An electron in a hexagonal nanocrystal with 18 facets

In nm, the crystal is cut out by x ≤ 2, x + z ≤ 3 and 2x − z ≤ 4, with their images under rotations by 60° about z. Bound the lowest eigenvalue λ of the continuum −∇² with hard walls, and the confinement energy 38.1λ/m meV for an effective mass of m = 0.25 electron masses.

Bounds are rounded outwards (lower ones down, upper ones up). Gaps, percentages and energies in meV come from the printed bounds.

facet | copies | corners | area | distance from (0, 0, 1/2) | copies×area/distance
x = 2 | 6 | (2, −2√3/3, 0), (2, 2√3/3, 0), (2, 2√3/3, 1), (2, −2√3/3, 1) | 4√3/3 | 2 | 4√3
x + z = 3 | 6 | (2, −2√3/3, 1), (2, 2√3/3, 1), (0, 0, 3) | 4√6/3 | 5√2/4 | 32√3/5
2x − z = 4 | 6 | (0, 0, −4), (2, 2√3/3, 0), (2, −2√3/3, 0) | 4√15/3 | 9√5/10 | 80√3/9

The volume is 16√3/3 + 20√3/3 + 12√3 = 24√3, and a ball of that volume has a lower level (Faber–Krahn), so λ ≥ 2.137. A trial state that is constant on scaled copies of the surface gives λ ≤ π²Σ(area/distance)/(3×volume) ≈ π²×33.409/(3×41.569), at most 2.645.

The section at height z has the area S = 8√3 + 4√3 z + √3 z²/2 for −4 ≤ z ≤ 0, 8√3 for 0 ≤ z ≤ 1 and 18√3 − 12√3 z + 2√3 z² for 1 ≤ z ≤ 3. By Faber–Krahn in the plane it costs at least V = (2.4048255…)²π/S, so the lowest level of −f″ + Vf is a lower bound. With each slab's least V, integrate −f″ + Vf = 1.96f downwards from f(3) = 0:

down to z | largest S | V ≥ | −f′/f
2.8 | 0.1386 | 131 | 11.6
2.4 | 1.247 | 14.5 | 3.77
2 | 3.464 | 5.24 | 2.14
1.6 | 6.790 | 2.67 | 1.32
1.2 | 11.22 | 1.61 | 0.766
0.8 | 13.86 | 1.31 | 0.377
0.4 | 13.86 | 1.31 | 0.093
0 | 13.86 | 1.31 | −0.170
−0.4 | 13.86 | 1.31 | −0.472
−0.8 | 11.22 | 1.61 | −0.762
−1.2 | 8.868 | 2.04 | −1.05
−1.6 | 6.790 | 2.67 | −1.30
−2 | 4.988 | 3.64 | −1.30
−2.4 | 3.464 | 5.24 | −0.327
−2.8 | 2.217 | 8.19 | 1.75
−3.2 | 1.247 | 14.5 | 3.40
−3.6 | 0.5543 | 32.7 | 5.51
−4 | 0.1386 | 131 | 11.4

With no node, λ ≥ 1.96. Among states even under x → −x and y → −y, Liu's Crouzeix–Raviart bound (12620 faces) puts the first two levels above 2.12 and 3.77. Given the second, Lehmann–Goerisch turns each Ritz upper bound into a lower one, here with polynomials on 70 tetrahedra:

degree | functions | lower | upper | gap/upper | time
2 | 85 | 2.19 | 2.36 | 7.2% | 20 ms
3 | 295 | 2.2889 | 2.2951 | 0.27% | 40 ms
4 | 710 | 2.2920 | 2.2934 | 0.061% | 90 ms
6 | 2435 | 2.29283 | 2.29303 | 0.0087% | 0.5 s

With 2.29283 ≤ λ ≤ 2.29303, the energy is 349.427 to 349.458 meV, of which Faber–Krahn proves 93% and the slices 85%. The lowest level that is odd under x → −x lies in [4.7794, 4.7879], by the same method, so it is 378.9 to 380.3 meV higher.